Weighted cluster bounds for the extended Hubbard model on a two-dimensional net with triangles, hexagons and three sites per cell at n = 1

Spin-½ electrons move on an infinite two-dimensional lattice with sites A, B and C in each cell. Each cell's bonds, with the far end's cell offset in brackets, are of three types:
  α: A–B, A–C, A–B(1,0), A–C(1,0)
  β: B–C
  γ: A–A(0,1)
Coordination numbers are 6 for A, and 3 for B and C.

  H = Σ_bonds [−t T_ij + V q_i q_j] + Σ_sites (U/2) q_i²,

with T_ij = Σ_σ (c†_iσ c_jσ + h.c.) and q_i = n_i − 1. Here t = 1, V = 0.5 and U = 3. There is n = 1 electron per site, and e is the ground-state energy per site. How well do clusters of 2 to 9 sites bound e from below?

Bounds are rounded outwards (lower ones down, upper ones up), and levels are rounded down unless marked “about”; a tiny safety margin can shift even round values. Unless stated otherwise, gaps and percentages come from the printed numbers.

Single bonds. Sharing each site's terms equally among its bonds writes H as a sum of two-site operators h.
  α, 4 per cell (1 = A, 2 = B): h = −T_12 + 0.5 q_1 q_2 + 0.25 q_1² + 0.5 q_2². With N = 0 to 4 electrons the lowest levels are 1.25, 0.375 − 0.125√65 ≥ −0.6328, 0.125 − 0.125√257 ≥ −1.8790, 0.375 − 0.125√65 ≥ −0.6328 and 1.25.
  β, 1 per cell (1 = B, 2 = C): h = −T_12 + 0.5 q_1 q_2 + 0.5(q_1² + q_2²). The levels are 1.5, −0.5, 0.25 − 0.25√65 ≥ −1.7656, −0.5 and 1.5.
  γ, 1 per cell (1 = A, 2 = A): h = −T_12 + 0.5 q_1 q_2 + 0.25(q_1² + q_2²). The levels are 1, −0.75, −2, −0.75 and 1.
The minima add, so e ≥ [4 × (−1.879) − 1.7656 − 2]/3 ≥ −3.7606.

Upper bounds come from trial states. Uncorrelated sites, filled at random so as to minimize just the on-site terms, have energy 0. A Hartree–Fock state in a doubled cell (local spins up to 0.31, a net spin of 0.08 per site, densities that differ by up to 0.34 on equivalent sites) gives e ≤ −0.9238. Separate strips holding 11/12 of the bonds, in matrix-product states of bond dimension 120, give e ≤ −0.9257. A gap is the distance from a lower bound to −0.9257, relative to the energy 0.9257 gained over the uncorrelated sites.

Anderson's clusters. Averaging a ground state over the lattice's symmetries keeps its energy and gives equivalent terms equal means. The equivalent sites are B ~ C. So if a cluster operator h has the same total coefficient, for each type of term, as one cell of H − μ Σ q_i, then 3e = ⟨h⟩, which is at least the lowest level λ of h over all sectors of particle number and Sᶻ. Each bound has its own best μ, and a cluster's means refer to a mixture of the lowest states of h with the right density. Several clusters (I, II, …) may share h, and then their λ add. In equal sharing, each of them counts once for every symmetric copy that it has per cell. The table gives the lower bound on e when each total is shared equally, and when the shares are optimized. Sites are named by position, so B10 is site B of cell (1,0).
row | sites | shape | bonds | largest sector | equal weights | optimized | gap | seconds
(a) | A00 B00 C00; A00 B00 A01 | triangle; path | 2α 1β; 1α 1γ | 9 | −2.5007 | −1.9997 | 116% | 0.1
(b) | A00 B00 C00 A01 | triangle, one dangling site | 2α 1β 1γ | 36 | −1.7393 | −1.6474 | 78% | 0.1
(c) | A00 A01 A10 B10 C10 | two triangles, one dangling site | 4α 1β 1γ | 100 | −1.5218 | −1.4376 | 55% | 0.2
(d) | A00 B00 C00 A01 B01 C01 | two triangles | 4α 2β 1γ | 400 | −1.6265 | −1.6265 | 76% | 0.2
(e) | A00 B00 A01 A10 B10 C10 | two triangles, two dangling sites | 5α 1β 1γ | 400 | −1.5039 | −1.3441 | 45% | 0.6
(f) | A00 A01 A10 B10 C10 B11 C11 | three triangles | 6α 2β 1γ | 1225 | −1.5259 | −1.3956 | 51% | 2
(g) | A00 B00 C00 A01 A10 B10 C10 | three triangles, one dangling site | 6α 2β 1γ | 1225 | −1.5042 | −1.2810 | 38% | 2
(h) | A00 A01 A10 B10 C10 A11 B11 C11 | four triangles, four 6-rings | 8α 2β 2γ | 4900 | −1.3189 | −1.3189 | 42% | 2
(i) | A01 A10 A11 B11 C11 A21 B21 C21 | four triangles, one dangling site | 8α 2β 1γ | 4900 | −1.4513 | −1.2674 | 37% | 4
(j) | A01 A10 A11 B11 C11 A12 A21 B21 C21 | four triangles, two dangling sites | 8α 2β 2γ | 15876 | −1.2830 | −1.1130 | 20% | 32
With equal weights (d), (f) and (g) each lose to some smaller cluster. Optimized, (g) with 7 sites beats every equal-weight row. At equal size, optimized (i) beats (h) despite having fewer bonds.

Number the sites as listed, from 1. Row (a) has bonds α 12 13, β 23 in I and α 12, γ 13 in II. Its optimized weights, at μ = 0.59, round to
  h on I = −2.95(T_12 + T_13)/2 − T_23 + 0.5 q_1² + 1.75(q_2² + q_3²)/2 + 0.53(q_1 q_2 + q_1 q_3)/2 + 0.5 q_2 q_3 − 1.08 q_1 − 1.08(q_2 + q_3)/2.
  h on II = −1.05 T_12 − T_13 + 1.27 q_1² − 0.27 q_3² + 1.25 q_2² + 1.47 q_1 q_2 + 0.5 q_1 q_3 + 0.39 q_1 + 0.1 q_3 − 0.1 q_2.
With 0, 1, 2, … electrons the lowest levels are about 5.44, 0.64, −3.494, −3.536, −2.71, −0.99, 1.12 on I; 3.83, −0.19, −2.463, −2.462, −2.466, 0.14, 4.61 on II. The proved minima give e ≥ [−3.5362 − 2.4656]/3 = −2.0006. A separate certificate, not shown, has less rounded coefficients, and its own minima over all particle numbers give −1.9997.

Row (c) has bonds α 14 15 34 35, β 45, γ 12. Its optimized weights, at μ = 0.44, round to
  h = −2.6(T_14 + T_15)/2 − 1.4(T_34 + T_35)/2 − T_45 − T_12 + 1.25 q_1² + 0.26 q_2² − 0.01 q_3² + 3(q_4² + q_5²)/2 + 1.85(q_1 q_4 + q_1 q_5)/2 + 0.15(q_3 q_4 + q_3 q_5)/2 + 0.5 q_4 q_5 + 0.5 q_1 q_2 − 0.09 q_1 − 0.01 q_2 − 0.34 q_3 − 0.88(q_4 + q_5)/2.
The levels are about 8.82, 2.70, −2.16, −3.40, −4.314, −4.313, −4.26, −3.90, −2.02, 1.33, 6.18. The proved minimum gives e ≥ −4.3137/3 = −1.4379. A separate certificate with less rounded coefficients gives −1.4376.

Row (e) has bonds α 12 15 16 45 46, β 56, γ 13. Its optimized weights, at μ = 0.69, round to
  h = −0.55 T_12 − 2.22(T_15 + T_16)/2 − 1.23(T_45 + T_46)/2 − T_56 − T_13 + 1.34 q_1² + 0.14 q_3² + 0.02 q_4² + 0.04 q_2² + 2.96(q_5² + q_6²)/2 + 0.31 q_1 q_2 + 1.97(q_1 q_5 + q_1 q_6)/2 − 0.28(q_4 q_5 + q_4 q_6)/2 + 0.5 q_5 q_6 + 0.5 q_1 q_3 − 0.37 q_1 − 0.01 q_3 − 0.31 q_4 − 0.01 q_2 − 1.37(q_5 + q_6)/2.
The levels are about 9.57, 3.32, −1.55, −2.99, −4.034, −4.033, −4.033, −4.037, −4.032, −3.86, −2.36, 0.66, 5.43. The proved minimum gives e ≥ −4.0372/3 ≥ −1.3458. A separate certificate with less rounded coefficients gives −1.3441.

Row (i) has bonds α 14 15 34 35 37 38 67 68, β 45 78, γ 23. In its certificate, at μ = 0.85, h is the sum over rows of the coefficient times the average of the operators.
operators | equal share | mean at equal shares (uncertified) | optimized coefficient, rounded
T_ij on α bonds, total −4:
  T_14, T_15, T_67, T_68 | 1/2 | 1.22 | −1.18
  T_34, T_35, T_37, T_38 | 1/2 | 0.43 | −2.82
q_i² on A, total 1.5:
  q_1², q_6² | 1/2 | 0.43 | 0.03
  q_2² | 1/4 | 0.47 | 0.23
  q_3² | 1/4 | 0.48 | 1.24
q_i q_j on α bonds, total 2:
  q_1 q_4, q_1 q_5, q_6 q_7, q_6 q_8 | 1/2 | −0.17 | −0.26
  q_3 q_4, q_3 q_5, q_3 q_7, q_3 q_8 | 1/2 | −0.04 | 2.26
q_i on A, total −0.85:
  q_1, q_6 | 1/2 | −0.24 | −0.26
  q_2 | 1/4 | 0.03 | −0.05
  q_3 | 1/4 | −0.04 | −0.54
The terms that leave no choice add −(T_45 + T_78)/2 − T_23 + 3(q_4² + q_5² + q_7² + q_8²)/4 + 0.5(q_4 q_5 + q_7 q_8)/2 + 0.5 q_2 q_3 − 1.7(q_4 + q_5 + q_7 + q_8)/4.
The levels are about 10.05, 4.62, 0.69, −1.03, −2.47, −3.21, −3.805, −3.805, −3.804, −3.801, −3.791, −3.67, −3.53, −2.75, −2.01, 0.67, 4.95. The proved minimum gives e ≥ −3.8054/3 ≥ −1.2685. A separate certificate with less rounded coefficients gives −1.2674. Equal weights let ⟨T_14⟩ exceed ⟨T_34⟩ by 0.79, and the optimum brings both to about 0.58.

Reweighting (i) gains 0.1839, or 35% of its gap at equal weights. By the unrounded bounds of separate runs, reweighting only T_ij gives 53% of that gain, only q_i q_j gives 39%, only q_i gives 12% and only q_i² gives 1%. Reweighting all but T_ij gives 56%, all but q_i q_j gives 88%, all but q_i gives 93% and all but q_i² gives 62%.

The gap 0.3417 of (i) splits among the terms of H by the difference of their uncertified means:
term | coefficient per site | mean in the bound | in the best trial state | part of the gap
T_ij on α bonds | −4/3 | 0.579 | 0.671 | −0.123
T_ij on β bonds | −1/3 | 1.197 | 0.909 | 0.096
T_ij on γ bonds | −1/3 | 1.553 | 0.498 | 0.352
q_i² on A | 0.5 | 0.437 | 0.391 | −0.023
q_i² on B and C | 1 | 0.307 | 0.308 | 0.001
q_i q_j on α bonds | 2/3 | −0.057 | −0.060 | −0.002
q_i q_j on β bonds | 1/6 | −0.134 | −0.103 | 0.005
q_i q_j on γ bonds | 1/6 | −0.267 | −0.053 | 0.036

Result: −1.1130 ≤ e ≤ −0.9257, a gap of 20%. The lower bound comes from row (j), by a separate certificate that is not shown.